The hyperfine ground state of a donor with 19 nuclei

A spin 1/2, S₁, has H = Σ A S₁·I (model values, MHz) with 1 × ²⁰⁹Bi (I = 9/2, A = 30), 6 × ²⁹Si (I = 1/2, A = 6) and 12 × ²⁹Si (I = 1/2, A = 1). Bound the lowest energy E₀.

Bounds are rounded outwards (lower ones down, upper ones up), term by term in the sums for δ. Errors come from the printed bounds.

E₀ is at least the sum of the minima of H's parts, and for spins a ≤ b a dot product lies between −a(b+1) and ab. Nucleus by nucleus, E₀ ≥ −30×(1/2)×(9/2 + 1) − 6×6×(1/2)×(1/2 + 1) − 12×1×(1/2)×(1/2 + 1) = −118.5.

Call the groups' total spins S₂ to S₄. A star of bonds has no sign problem, so by Perron–Frobenius the ground state has each at its largest size, K = 9/2 for S₂, 6×1/2 = 3 for S₃ and 12×1/2 = 6 for S₄. Lieb–Mattis gives its total spin, S = |9/2 + 3 + 6 − 1/2| = 13. The collinear state gives E₀ ≤ −(1/2)×(30×9/2 + 6×3 + 1×6) = −79.5, and group by group E₀ ≥ −30×(1/2)×(9/2 + 1) − 6×(1/2)×(3 + 1) − 1×(1/2)×(6 + 1) = −98.

Slice the couplings into nested layers, each with one coupling to a sum of spins S(…):
  24 S₁·S₂ ≥ −24×(1/2)×(9/2 + 1) = −66
  5 S₁·S(2,3) ≥ −5×(1/2)×(15/2 + 1) = −21.25
  S₁·S(2,3,4) ≥ −1×(1/2)×(27/2 + 1) = −7.25
So E₀ ≥ −94.5.

For spin 1/2 and A > 0 the ground state has every group up and the central spin down, mixed with single flip-flops. Its energy is −ΣAK/2 − δ, where the secular equation reads δ = Σ A²K/(2ΣAK + 2δ − A). Here 2ΣAK = 318 and A²K = 30²×9/2 = 4050, 6²×3 = 108, 1²×6 = 6. The right side falls with δ, so upper and lower bounds alternate, starting from half the largest A:
  δ ≤ 15 gives δ ≥ 4050/318 + 108/342 + 6/347 ≥ 12.73 + 0.31 + 0.01 = 13.05
  δ ≥ 13.05 gives δ ≤ 4050/314.1 + 108/338.1 + 6/343.1 ≤ 12.9 + 0.32 + 0.02 = 13.24
  δ ≤ 13.24 gives δ ≥ 4050/314.48 + 108/338.48 + 6/343.48 ≥ 12.878 + 0.319 + 0.017 = 13.214
  δ ≥ 13.214 gives δ ≤ 4050/314.428 + 108/338.428 + 6/343.428 ≤ 12.881 + 0.32 + 0.018 = 13.219
So E₀ ≥ −(318/4 + 13.219) = −92.719, and E₀ ≤ −92.714.

From above, couple spins of sizes a and b to c (a ⊗ b → c), step by step. In a coupled state Sᵢ acts as gᵢS(X) (projection theorem), with g = 1 at first. Joining X to Y adds the energy G times the product S(X)·S(Y), where G = Σ A gᵢgⱼ over the bonds between them:
  Align S(3,4) to 9: g = 1/3 for spin 3 and 2/3 for spin 6.
  S₁ with S₂, 1/2 ⊗ 9/2 → 4: product (20 − 0.75 − 24.75)/2 = −2.75, G = 30, energy −82.5; g scales by (0.75 − 2.75)/20 = −1/10 and 11/10.
  S(1,2) with S(3,4), 4 ⊗ 9 → 13: product (182 − 20 − 90)/2 = 36, G = 6×(−1/10)×(1/3) + 1×(−1/10)×(2/3) = −4/15, energy −9.6.
So E₀ ≤ −82.5 − 9.6 = −92.1, with S = 13.

Diagonalizing 4 states certifies −92.7169 ≤ E₀ ≤ −92.7168 MHz. Measured from the upper end, and relative to the 13.2168 that it gains below the collinear state, the errors are 195% for nuclei, 40% for groups, 13% for layers, 0.017% for δ's lower bound on E₀ and 4.7% for the coupled state. At total Sᶻ = 13, ⟨Sᶻ⟩ ≈ −0.423 for S₁, 4.424 for S₂, 2.998 for S₃ and 6.000 for S₄, which add up to it apart from rounding.